Enclosing the natural occupation numbers of H₂CN⁻

H₂CN⁻ is planar (yz), with C–N in that order along the twofold axis z. It has C–H = 1.18 Å, C–N = 1.23 Å and ∠HCN = 128°. Ĥ is the Coulomb Hamiltonian of 10 electrons (6 more are frozen) in 9 orbitals: 4a₁² 1b₂² 5a₁² 1b₁² 2b₂² of Hartree–Fock (RHF) in aug-cc-pVDZ, and the 4 virtual combinations closest to the STO-3G space. Its rounded integrals define a finite-basis problem, not the continuum one. Energies are in mEh, with totals counted from E(RHF) = −93.401 Eh. The Fock levels are 4a₁ −518 (47% on C), 1b₂ −333 (46% on C), 5a₁ −258 (83% on N), 1b₁ −169 (55% on C), 2b₂ −53 (72% on N), 2b₁ 568 (55% on N), 6a₁ 772 (51% on H), 3b₂ 866 (54% on C) and 7a₁ 1258 (53% on C). Percentages are uncertified weights of orbitals on sets of like atoms and, below, of vectors in excitations i → a of the RHF determinant (only the largest are listed).

ψ is the lowest of 1408 ¹A₁ states (in C₂v), and n₁ ≥ … ≥ n₉ are the eigenvalues of its spin-summed one-electron density matrix. Given sharp floors L under its energy and β under the next level, bound them from the energies E and occupations of trial states φ: configuration interaction truncated by excitation rank. Bounds are rounded outwards. Widths are taken from the printed bounds; other table entries, intermediate steps and diagnostics use unrounded values.

As an exception, sums of occupations come from their rounded bounds. The margin (±) from Weyl's inequality is rounded up.

The second ¹A₁ level (64% 1b₁ → 2b₁), rounded down, is β = 352. A verified Cholesky factorization of Ĥ − β plus a rank-one term proves that only ψ lies below it (this step needs the whole matrix, and is not timed below). A converged Temple bound gives L ≈ −94.452. By Eckart, the angle between φ and ψ has sin²θ ≤ (E − L)/(β − L). Half of any orbital's occupation is a probability, sin²α, and no measurement separates two states by more than their angle, so α moves by at most θ. By min–max this holds for each n_k.

CISD lies 4.9135 above L, so θ ≤ arcsin √(4.9135/446.452) ≈ 0.1052. Its n₆ = 0.0524 has α = 0.1626, so ψ's lies between 2 sin²(0.1626 − θ) and 2 sin²(0.1626 + θ), in [0.006, 0.140]. Its n₅ = 1.9516 has α = 1.4146, so ψ's lies between 2 sin²(1.4146 − θ) and 2 sin²(1.4146 + θ), in [1.866, 1.995]. Weyl's inequality with the trace distance gives only n₆ = 0.0524 ± 0.210, which does not even prove it positive. The last column divides by the uncertified true n₆ = 0.0601.
φ | dimension | ms to find φ | E − L | θ ≤ | true θ (uncertified) | n₅ of φ | of ψ | n₆ of φ | of ψ | width/n₆
RHF | 1 | <0.1 | 94.5 | 0.478 | 0.26 | 2 | [1.576, 2] | 0 | [0, 0.424] | 7.1
CISD | 73 | 1 | 4.91 | 0.106 | 0.044 | 1.9516 | [1.866, 1.995] | 0.0524 | [0.006, 0.140] | 2.2
CISDT | 289 | 7 | 3.75 | 0.0918 | 0.038 | 1.9510 | [1.878, 1.992] | 0.0533 | [0.010, 0.128] | 2.0
CISDTQ | 737 | 74 | 0.121 | 0.0165 | 0.0055 | 1.9448 | [1.933, 1.956] | 0.0599 | [0.049, 0.072] | 0.38
CISDTQ5 | 1144 | 240 | 0.0387 | 0.00931 | 0.0029 | 1.9447 | [1.938, 1.951] | 0.0600 | [0.053, 0.067] | 0.23
CISDTQ56 | 1357 | 390 | 0.000946 | 0.00146 | 0.00040 | 1.9446 | [1.9436, 1.9456] | 0.0601 | [0.0591, 0.0612] | 0.035

With CISDTQ56's θ ≤ 0.00146:
occupation | φ's natural orbital | in φ | α | in ψ
n₁ | 69% 5a₁ | 1.9888 | 1.4960 | [1.98839, 1.98926]
n₂ | 54% 2b₂ | 1.9861 | 1.4873 | [1.98561, 1.98659]
n₃ | 69% 4a₁ | 1.9785 | 1.4669 | [1.9778, 1.9791]
n₄ | 54% 1b₂ | 1.9750 | 1.4589 | [1.9743, 1.9757]
n₅ | 100% 1b₁ | 1.9446 | 1.4035 | [1.9436, 1.9456]
n₆ | 100% 2b₁ | 0.0601 | 0.1742 | [0.0591, 0.0612]
n₇ | 100% 3b₂ | 0.0283 | 0.1193 | [0.0276, 0.0291]
n₈ | 100% 6a₁ | 0.0279 | 0.1185 | [0.0272, 0.0287]
n₉ | 100% 7a₁ | 0.0106 | 0.0727 | [0.01014, 0.01099]

The weak occupations, from n₆ on, add up to [0.1240, 0.1300], while 10 less the others gives [0.1237, 0.1303]. Between 0.02 and 1.98, a common rule for choosing active orbitals, lie n₃ to n₈, and provably no others. Lowering L by 0.1 would widen n₆ to [0.050, 0.071], by 1 to [0.032, 0.097] and by 10 to [0.001, 0.202].

Varying C–N, with new orbitals, CISDTQ56 gives:
C–N | E − L | β − L | θ ≤ | n₅ of φ | of ψ | n₆ of φ | of ψ
1.10 Å | 0.000526 | 519 | 0.00101 | 1.9576 (1b₁) | [1.9570, 1.9582] | 0.0462 (2b₁) | [0.0456, 0.0469]
1.23 Å | 0.000946 | 446 | 0.00146 | 1.9446 (1b₁) | [1.9436, 1.9456] | 0.0601 (2b₁) | [0.0591, 0.0612]
1.40 Å | 0.00165 | 368 | 0.00213 | 1.9244 (1b₁) | [1.9227, 1.9260] | 0.0815 (2b₁) | [0.0798, 0.0832]
1.70 Å | 0.00286 | 257 | 0.00334 | 1.8773 (1b₁) | [1.8741, 1.8806] | 0.1303 (2b₁) | [0.1270, 0.1337]
2.00 Å | 0.00479 | 200 | 0.00490 | 1.8204 (1b₁) | [1.814, 1.826] | 0.1868 (2b₁) | [0.181, 0.193]

So n₆ rises at each step from 1.10 Å to 2.00 Å.